Handy–Bessis bounds for the well x⁶ + 2x⁴ + 0.5x²

A particle on the whole line has H = ½p² + V, with V = x⁶ + 2x⁴ + 0.5x² and ħ = m = 1. Bound the lowest level, E₀.

Bounds, including derived ones, are rounded outwards (lower ones down, upper ones up). Widths come from the printed numbers.

The lowest state has no node, so μₜ = ∫xᵗψ dx are the moments of a positive measure. For a test function h, (H − E)h = R with
  R = −0.5h″ + (x⁶ + 2x⁴ + 0.5x² − E)h.
At E = E₀, ∫Rψ dx = 0. Taking h = xᵗ for even t gives
  μₜ₊₆ + 2μₜ₊₄ + 0.5μₜ₊₂ − Eμₜ − 0.5t(t − 1)μₜ₋₂ = 0
With μ₀ = 1, in terms of E, μ₂ and μ₄,
  μ₆ = E − 0.5μ₂ − 2μ₄
  μ₈ = 1 − 2E + μ₂ + Eμ₂ + 3.5μ₄
  μ₁₀ = −2 + 3.5E + 4.25μ₂ − 2Eμ₂ − 6μ₄ + Eμ₄
  μ₁₂ = 3.5 − 6E + E² − 9μ₂ + 3Eμ₂ + 25.25μ₄ − 4Eμ₄
  μ₁₄ = −6 + 39.25E − 4E² + 1.875μ₂ − 4Eμ₂ + E²μ₂ − 103.5μ₄ + 11Eμ₄

Their Hankel matrix must be positive. For instance,
  μ₂μ₆ − μ₄² = Eμ₂ − 0.5μ₂² − 2μ₂μ₄ − μ₄² ≥ 0
  μ₄μ₈ − μ₆² = −E² + Eμ₂ + μ₄ + 2Eμ₄ − 0.25μ₂² − μ₂μ₄ + Eμ₂μ₄ − 0.5μ₄² ≥ 0
Where that fails, some h has R > 0, which the integral above forbids at E₀. At E = 0.9,
  h = x⁴ − 3.5x² + 3.8
  h″ = 12x² − 7
  R = x¹⁰ − 1.5x⁸ − 2.7x⁶ + 4.95x⁴ − 0.95x² + 0.08
R is positive, with minimum 0.032 at x ≈ ±0.325. As h > 0 too, the local energy E + R/h exceeds E, and E₀ > 0.9 (Barta).
At E = 1.15,
  h = x⁶ − 8x⁴ + 22x² − 19.3
  h″ = 30x⁴ − 96x² + 44
  R = x¹² − 6x¹⁰ + 6.5x⁸ + 19.55x⁶ − 33.4x⁴ + 13.05x² + 0.195
R is positive, with minimum 0.20 at x = 0. Here h changes sign at x ≈ ±1.32. Kept only where h < 0, so that hR < 0, the test function is a trial state of energy below E, so E₀ < 1.15.
The table has the best bounds found as more moments are used, each with an exactly checked h. Diagonalization guides the search for E. The interval's width is relative to the first excitation energy, E₁ − E₀ ≈ 2.64.

moments up to | largest parity block | E₀ | width | seconds
x⁶ | 2 | ≥ −0.1 | — | 0.02
x⁸ | 3 | ≥ −0.1 | — | 0.02
x¹⁰ | 3 | ≥ 0.93 | — | 0.02
x¹² | 4 | [0.93, 1.12] | 0.072 | 0.02
x¹⁴ | 4 | [0.95, 1.083] | 0.050 | 0.03
x¹⁶ | 5 | [1.033, 1.083] | 0.019 | 0.03
x²⁰ | 6 | [1.0355, 1.0411] | 0.0021 | 0.03
x²⁴ | 7 | [1.03879, 1.03924] | 1.7×10⁻⁴ | 0.04
x²⁸ | 8 | [1.039124, 1.03922] | 3.6×10⁻⁵ | 0.05
x³² | 9 | [1.0391348, 1.0391421] | 2.8×10⁻⁶ | 0.06
x⁴⁰ | 11 | [1.03913921, 1.03913936] | 5.7×10⁻⁸ | 0.09

Any positive factor may multiply both the measure and the test function, which changes the recursion. With moments up to x¹², and factors scaled to the diagonalized state's size:

factor | E₀ | width
exp(−0.5x²) | [0.996, 1.21] | 0.081
exp(−1.4x²) | [0.97, 1.067] | 0.037
exp(−3x²) | [1.030, 1.21] | 0.068
exp(−0.5x⁴) | ≤ 2.5 | —
exp(−1.4x⁴) | ≤ 1.31 | —
exp(−3x⁴) | ≤ 1.51 | —

With the factor exp(−1.4x²),
  R = −0.5h″ + 2.8xh′ + (x⁶ + 2x⁴ − 3.42x² + 1.4 − E)h
  μₜ₊₆ + 2μₜ₊₄ − 3.42μₜ₊₂ + [1.4(2t + 1) − E]μₜ − 0.5t(t − 1)μₜ₋₂ = 0
At E = 0.95,
  h = x⁶ − 10x⁴ + 20x² + 47
  h′ = 6x⁵ − 40x³ + 40x
  h″ = 30x⁴ − 120x² + 40
  R = x¹² − 8x¹⁰ − 3.42x⁸ + 138.45x⁶ − 105.9x⁴ + 20.26x² + 1.15
R is positive, with minimum 1.0 at x ≈ ±0.631. Also h > 0, so E₀ > 0.95.
At E = 1.1,
  h = x⁴ − x² − 3
  h′ = 4x³ − 2x
  h″ = 12x² − 2
  R = x¹⁰ + x⁸ − 8.42x⁶ + 8.92x⁴ − 1.64x² + 0.1
R is positive, with minimum 0.016 at x ≈ ±0.329. Here h changes sign at x ≈ ±1.52, so E₀ < 1.1.

moments up to | E₀ with this factor | width | seconds
x⁶ | ≥ 0.2 | — | 0.01
x⁸ | [0.85, 1.8] | 0.36 | 0.02
x¹⁰ | [0.85, 1.081] | 0.088 | 0.02
x¹² | [0.97, 1.067] | 0.037 | 0.02
x¹⁴ | [1.0366, 1.067] | 0.012 | 0.02
x¹⁶ | [1.0366, 1.0433] | 0.0025 | 0.03
x²⁰ | [1.03892, 1.03945] | 2.0×10⁻⁴ | 0.03
x²⁴ | [1.03908, 1.039148] | 2.6×10⁻⁵ | 0.04
x²⁸ | [1.0391386, 1.039146] | 2.8×10⁻⁶ | 0.05
x³² | [1.0391387, 1.03913937] | 2.5×10⁻⁷ | 0.06

Together, these bounds put E₀ in [1.03913921, 1.03913936]. E₀ is concave in the coefficient of x⁴ in V, with slope ⟨x⁴⟩. The same method gives E₀ ≥ 1.0101541 at 1.7 and E₀ ≥ 1.0666483 at 2.3. The chords to E₀ ≤ 1.03913936 at 2 put ⟨x⁴⟩ in [0.0916, 0.0967], and diagonalization gives 0.0941.

Perturbation theory about the oscillator 3.92x², whose lowest state is exp(−1.4x²), multiplies that state by 1 + h₁ + h₂ + …, with
  h₁ = (109971x² − 85050x⁴ − 19600x⁶)/329280
  h₂ = (74937842955x² + 98160435387x⁴ − 51022685700x⁶ + 52408925100x⁸ + 26795160000x¹⁰ + 2689120000x¹²)/1517954457600
Its partial sums, of the terms as rounded, compare with the best bounds on E₀ as follows.

order | energy term | sum | (sum − nearer bound)/(E₁ − E₀)
0 and 1 | ≈ 1.0660 | 1.0660 | 0.010
2 | ≈ −0.0494 | 1.0166 | −0.0085
3 | ≈ 0.0892 | 1.1058 | 0.025
4 | ≈ −0.3582 | 0.7476 | −0.11
5 | ≈ 2.0941 | 2.8417 | 0.68
6 | ≈ −16.9004 | −14.0587 | −5.7

Let E* be the lowest level for odd states. With test functions x exp(−1.4x²) h,
  R = −0.5h″ + (2.8x − x⁻¹)h′ + (x⁶ + 2x⁴ − 3.42x² + 4.2 − E)h
  μₜ₊₆ + 2μₜ₊₄ − 3.42μₜ₊₂ + [1.4(2t + 3) − E]μₜ − 0.5t(t + 1)μₜ₋₂ = 0
  μ₆ = −4.2 + E + 3.42μ₂ − 2μ₄
  μ₈ = 11.4 − 2E − 16.64μ₂ + Eμ₂ + 7.42μ₄
  μ₁₀ = (−92910 + 18550E + 137441μ₂ − 5000Eμ₂ − 92700μ₄ + 2500Eμ₄)/2500
At E = 3.5,
  h = x⁶ − 6x⁴ + 4x² + 20
  h′ = 6x⁵ − 24x³ + 8x
  h″ = 30x⁴ − 72x² + 8
  R = x¹² − 4x¹⁰ − 11.42x⁸ + 66.02x⁶ − 66.08x⁴ + 16.8x² + 2
R is positive, with minimum 0.70 at x ≈ ±0.816. Also h > 0, so E* > 3.5.
At E = 3.85,
  h = x⁴ − 0.5x² − 3
  h′ = 4x³ − x
  h″ = 12x² − 1
  R = x¹⁰ + 1.5x⁸ − 7.42x⁶ + 7.26x⁴ − 2.715x² + 0.45
R is positive, with minimum 0.052 at x ≈ ±0.952. Here h changes sign at x ≈ ±1.41, so E* < 3.85.
Moments up to x³² put E* in [3.6828420, 3.6828441], and E* − E₀ in [2.64370264, 2.64370489].